Forces and potentials from energy bounds for ¹A₁, ³B₂ and ¹B₂ in He₂H³⁺ (isosceles triangle with apex angle 90°, R = 0.8 bohr)

Two electrons move in the continuum around fixed nuclei: He(1) and He(2) are each a distance R from H, at an angle of 90°, where R = 0.8. In atomic units Ĥ = h₁ + h₂ + 1/r₁₂, with h = −∇²/2 − 2/r_He(1) − 1/r_H − 2/r_He(2). Energies omit the nuclear repulsion, 2·2/0.8 + 4/1.131 ≈ 8.54. The point group is C2v, with He(1) at (0, 0.57, −0.11), H at (0, 0, 0.45) and He(2) at (0, −0.57, −0.11). In each of the sectors ¹A₁ (totally symmetric), ³B₂ (transforming like y) and ¹B₂, the levels are E₀ ≤ E₁ ≤ …, with each multiplet counted once. What does an enclosure of E₀ prove about the exact state?

Bounds are rounded outwards (lower ones and ρ down, upper ones up), and the factor 2λ + 2c − s is rounded up. Relative widths come from the printed numbers.

Certified lower bounds on the levels of h include −5.587 (1a₁), −3.755 (1b₂), −2.698 (2a₁), −2.009 (3a₁), −1.499 (2b₂) and −1.420 (3b₂). Their sums bound the levels of Ĥ, as the repulsion is positive. Bazley's projection, 1/r₁₂ ≥ (Q r₁₂ Q)⁻¹ with Q spanned by the pairs of 40 orbitals, restores part of it:

sector | some low configurations without repulsion | Bazley's E₀ ≥ | Bazley's E₁ ≥
¹A₁ | (1a₁)² −11.174, 1a₁ 2a₁ −8.285, 1a₁ 3a₁ −7.596 | −9.981 | −7.383
³B₂ | 1a₁ 1b₂ −9.342, 1a₁ 2b₂ −7.086, 1a₁ 3b₂ −7.007 | −8.543 | −6.636
¹B₂ | 1a₁ 1b₂ −9.342, 1a₁ 2b₂ −7.086, 1a₁ 3b₂ −7.007 | −8.103 | −6.604

A normalized ψ of K correlated Gaussians has λ = ⟨Ĥ⟩ and r = (Ĥ − λ)ψ. Even with half its kinetic energy, h is certified to stay above −7.6. So with T the electrons' kinetic energy and any s > 0, Ĥ + c ≥ (T + s)/2 for c = 15.2 + s/2. Given ρ ≤ E₁ and μ ≥ ⟨r|(Ĥ + c)⁻¹|r⟩, the weighted Temple inequality bounds λ − E₀ by ε = μ(ρ + c)/(ρ − λ). Where Bazley's bound on E₀ is closer, ε is the distance to that. The part χ of ψ orthogonal to the exact state lies above ρ and has ⟨χ|Ĥ − E₀|χ⟩ ≤ ε, so ‖χ‖² ≤ b = ε/(ρ − λ) and ⟨χ|T|χ⟩ ≤ τ = 2ε + (2λ + 2c − s)b. By hydrogen's inequality ⟨χ|1/r|χ⟩ ≤ ‖χ‖‖∇χ‖, its 1/r₁₂ is at most √(bτ), and its Σ1/r over both electrons twice that. For an operator A ≥ 0, √⟨A⟩ obeys the triangle inequality, so the exact mean lies between the two values (√⟨ψ|A|ψ⟩ ± √⟨χ|A|χ⟩)², once the larger is divided by 1 − b. Each step is rounded outwards, with μ covering the rounding of λ, and each ± has one more unit in its last digit for the rounding of the root before it.

¹A₁ has ρ = −7.383, s = 2 and c = 16.2. Some smaller bases give:

K | λ | μ | ε | b | τ | √(T in ψ) ± √τ | exact T
32 | −9.92319 | 0.00108 | 0.00375 | 0.00148 | 0.0232 | 2.118 ± 0.154 | [3.8, 5.2]
64 | −9.923542 | 0.000118 | 0.000410 | 0.000162 | 0.00254 | 2.1186 ± 0.0505 | [4.27, 4.71]
128 | −9.9235799 | 1.25×10⁻⁵ | 0.0000434 | 1.71×10⁻⁵ | 0.000268 | 2.1186 ± 0.0165 | [4.41, 4.56]

At K = 256 (52 s), λ = −9.92358371 and μ = 1.48×10⁻⁶. Rounding up, ε = 0.00000514, b = 0.00000514/2.54058371 = 2.03×10⁻⁶, τ = 2·0.00000514 + 10.56·2.03×10⁻⁶ = 3.18×10⁻⁵ and √(bτ) = 8.04×10⁻⁶.

A | mean in ψ | its root ± √(bound in χ) | exact mean | relative width
T | 4.488604 | 2.11863 ± 0.00565 | [4.464, 4.513] | 1.1%
1/r₁₂ | 1.162365 | 1.07813 ± 0.00285 | [1.156, 1.169] | 1.1%
Σ1/r_He(1) | 3.143405 | 1.77297 ± 0.00402 | [3.129, 3.158] | 0.92%
Σ1/r_H | 3.000934 | 1.73232 ± 0.00402 | [2.987, 3.015] | 0.93%

³B₂ has ρ = −6.636, s = 5 and c = 17.7. Some smaller bases give:

K | λ | μ | ε | b | τ | √(T in ψ) ± √τ | exact T
32 | −8.52911 | 0.000893 | 0.00522 | 0.00276 | 0.0473 | 2.394 ± 0.219 | [4.7, 6.9]
64 | −8.529448 | 9.33×10⁻⁵ | 0.000546 | 0.000289 | 0.00496 | 2.3942 ± 0.0706 | [5.39, 6.08]
128 | −8.5294797 | 1.16×10⁻⁵ | 0.0000678 | 3.59×10⁻⁵ | 0.000615 | 2.3942 ± 0.0249 | [5.61, 5.86]

At K = 256 (53 s), λ = −8.52948356 and μ = 1.57×10⁻⁶. Rounding up, ε = 0.00000918, b = 0.00000918/1.89348356 = 4.85×10⁻⁶, τ = 2·0.00000918 + 13.35·4.85×10⁻⁶ = 8.32×10⁻⁵ and √(bτ) = 2.01×10⁻⁵.

A | mean in ψ | its root ± √(bound in χ) | exact mean | relative width
T | 5.732170 | 2.39420 ± 0.00914 | [5.688, 5.777] | 1.6%
1/r₁₂ | 0.788378 | 0.88791 ± 0.00450 | [0.780, 0.797] | 2.2%
Σ1/r_He(1) | 3.125681 | 1.76796 ± 0.00636 | [3.103, 3.149] | 1.5%
Σ1/r_H | 2.547308 | 1.59603 ± 0.00636 | [2.527, 2.568] | 1.6%

¹B₂ has ρ = −6.604, s = 5 and c = 17.7. Some smaller bases give:

K | λ | μ | ε | b | τ | √(T in ψ) ± √τ | exact T
32 | −8.0159 | 0.00171 | 0.0135 | 0.00957 | 0.165 | 2.251 ± 0.408 | [3.3, 7.2]
64 | −8.01661 | 0.000189 | 0.00149 | 0.00106 | 0.0183 | 2.251 ± 0.137 | [4.4, 5.8]
128 | −8.016681 | 2.27×10⁻⁵ | 0.000179 | 0.000127 | 0.00219 | 2.2506 ± 0.0469 | [4.85, 5.28]

At K = 256 (46 s), λ = −8.0166887 and μ = 3.89×10⁻⁶. Rounding up, ε = 0.0000306, b = 0.0000306/1.4126887 = 2.17×10⁻⁵, τ = 2·0.0000306 + 14.37·2.17×10⁻⁵ = 0.000374 and √(bτ) = 9.01×10⁻⁵.

A | mean in ψ | its root ± √(bound in χ) | exact mean | relative width
T | 5.06520 | 2.2506 ± 0.0195 | [4.97, 5.16] | 3.8%
1/r₁₂ | 1.192116 | 1.09184 ± 0.00951 | [1.171, 1.213] | 3.5%
Σ1/r_He(1) | 2.92979 | 1.7117 ± 0.0136 | [2.883, 2.977] | 3.2%
Σ1/r_H | 2.55485 | 1.5984 ± 0.0136 | [2.511, 2.599] | 3.4%

The total energy E is E₀ ∈ [λ − ε, λ] plus the centres' own [8.5355, 8.5356]. The virial theorem gives the force on a uniform stretch, −R dE/dR = E + ⟨T⟩:

state | E | E + ⟨T⟩ | dE/dR | the frame tends to
¹A₁ | [−1.3881, −1.3879] | [3.0759, 3.1251] | [−3.907, −3.844] | expand
³B₂ | [0.0060, 0.0062] | [5.6940, 5.7832] | [−7.23, −7.11] | expand
¹B₂ | [0.5187, 0.5190] | [5.4887, 5.6790] | [−7.10, −6.86] | expand

The exact means are ordered (with overlapping ones in braces) as follows.
T: ¹A₁ < ¹B₂ < ³B₂
1/r₁₂: ³B₂ < ¹A₁ < ¹B₂
Σ1/r_He(1): ¹B₂ < {³B₂, ¹A₁}
Σ1/r_H: {¹B₂, ³B₂} < ¹A₁